Replacing the long-range repulsion in an 11-dot piece of the triangular lattice by a short-range lower bound

The dots, with one orbital each, lie on a triangular grid:

   1
 2   3   4   5       6
       7       8   9
        10  11

The 13 nearest-neighbour bonds are 1–2–3–4–5, 8–9, 10–11, 1–3, 3–7, 4–7, 5–8, 6–9, 7–10 and 8–11. The Hamiltonian is H = −t Σ hᵢⱼ + U Σ nᵢ↑nᵢ↓ + Σ Vᵢⱼnᵢnⱼ, where hᵢⱼ = Σσ (c†ᵢσ cⱼσ + h.c.) hops along a bond. Here t = 1 and U = 20, so energies are in units of t. The last sum has each pair of dots once. At r spacings apart, Vᵢⱼ is 6/r rounded to 0.01.

E₀ is the lowest energy of this finite extended Hubbard model with three electrons. How much of the repulsion can a short-range model keep, while staying below it as an operator?

Bounds are rounded outwards (lower ones down, upper ones up), and the uniform repulsion W is rounded down. Errors come from the printed numbers.

Up to one-body terms the repulsion is ½Σᵢⱼ Vᵢⱼnᵢnⱼ, with Vᵢᵢ = U. Some of its rows are:
dot 1: 20.00, 6.00, 6.00, 3.46, 2.27, 1.31, 3.00, 1.73, 1.38, 2.00, 1.66
dot 2: 6.00, 20.00, 6.00, 3.00, 2.00, 1.20, 3.46, 1.66, 1.31, 2.27, 1.73
dot 3: 6.00, 6.00, 20.00, 6.00, 3.00, 1.50, 6.00, 2.27, 1.66, 3.00, 2.27
dot 4: 3.46, 3.00, 6.00, 20.00, 6.00, 2.00, 6.00, 3.46, 2.27, 3.46, 3.00
dot 5: 2.27, 2.00, 3.00, 6.00, 20.00, 3.00, 3.46, 6.00, 3.46, 3.00, 3.46
dot 6: 1.31, 1.20, 1.50, 2.00, 3.00, 20.00, 1.66, 3.46, 6.00, 1.73, 2.27

Put xᵢ = nᵢ − ρᵢ, with ρ = (0.38, 0.36, 0.24, 0.08, 0.03, 0.61, 0.16, 0.09, 0.35, 0.42, 0.28) rounded from the density of H's numerical ground state, so that Σxᵢ = 0; all eigenvalues below are on such neutral vectors. If V − W is positive semidefinite on them, dropping ½x·(V − W)x can only lower the energy. This is Onsager's argument, and it leaves the repulsion W and a one-body potential. The simpler model's ground state, tried in the full H, also gives an upper bound. A uniform on-site W can be as large as V's least eigenvalue, 11.738, whose charge pattern is (0.02, −0.05, 0.05, −0.36, 0.41, −0.14, 0.29, −0.54, 0.27, −0.31, 0.37). With W = 11.73, the dropped term's mean in H's numerical ground state is spread over V's eigenvectors as follows.

eigenvalue v | ⟨x²⟩ along it | ½(v − 11.73)⟨x²⟩
11.738 | 0.1708 | 0.001
12.202 | 0.2405 | 0.057
12.832 | 0.2321 | 0.128
13.696 | 0.3522 | 0.346
14.102 | 0.3084 | 0.366
14.700 | 0.2614 | 0.388
17.652 | 0.1335 | 0.395
19.355 | 0.1023 | 0.390
22.215 | 0.0518 | 0.272
28.331 | 0.0317 | 0.263

A small semidefinite program then chooses, for each of three ranges, a W that is positive semidefinite on neutral vectors and makes that mean nearly least, and V − W ⪰ 0 is checked exactly after rounding. The longest-ranged W is not shown. The table has each entry where some W isn't 0.

dot or pair | V | W on-site | W up to one bond
1 | 20.00 | 13.75 | 17.17
2 | 20.00 | 13.90 | 17.22
3 | 20.00 | 12.20 | 15.57
4 | 20.00 | 11.92 | 14.91
5 | 20.00 | 10.86 | 15.12
6 | 20.00 | 14.68 | 16.81
7 | 20.00 | 10.51 | 14.82
8 | 20.00 | 8.43 | 14.63
9 | 20.00 | 12.55 | 15.36
10 | 20.00 | 12.62 | 16.65
11 | 20.00 | 13.05 | 15.79
1–2 | 6.00 | 0 | 3.47
1–3 | 6.00 | 0 | 2.69
2–3 | 6.00 | 0 | 2.65
3–4 | 6.00 | 0 | 1.78
3–7 | 6.00 | 0 | 1.81
4–5 | 6.00 | 0 | 2.44
4–7 | 6.00 | 0 | 1.99
5–8 | 6.00 | 0 | 2.07
6–9 | 6.00 | 0 | 2.43
7–10 | 6.00 | 0 | 2.12
8–9 | 6.00 | 0 | 1.53
8–11 | 6.00 | 0 | 1.79
10–11 | 6.00 | 0 | 2.83

Each interacting model's energy is certified by Cholesky factorization in every spin sector, in about 0.04 s. The best determinant found, with Sᶻ = 3/2, gives 1.1223, which is 0.0921 above the last row's upper bound. Errors are measured from that bound, as shares of this correlation energy.

W | largest eigenvalue of V − W | dropped term's mean in H's state | Σ⟨nᵢ↑nᵢ↓⟩ in the simpler model | E₀ ≥ | E₀ ≤ | lower bound's error
none (Hartree) | 28.33 | 13.659 | 0.67 | −24.4865 | 20.1585 | 27705%
uniform on-site | 16.60 | 2.606 | 0.02 | −3.2346 | 3.5682 | 4631%
on-site | 16.15 | 1.616 | 0.02 | −2.8796 | 4.2872 | 4245%
up to one bond | 7.82 | 0.487 | 0.003 | 0.4703 | 1.1220 | 608%
up to two bonds | 4.31 | 0.189 | 0.002 | 0.8212 | 1.0542 | 227%
all of V | 0.00 | 0.000 | 0.001 | 1.0301 | 1.0302 | –

A lower bound loses the dropped mean plus whatever the simpler model gains by relaxing: in the row “on-site”, 1.616 + 2.2938 = 3.9098. Cutting V off in the fluctuations x, while keeping the one-body potential, isn't safe. Taking U alone or U and the bonds' Vᵢⱼ as W leaves least eigenvalues of −8.26 and −8.01 in V − W, and gives energies of about 5.771 and 1.339, both above E₀.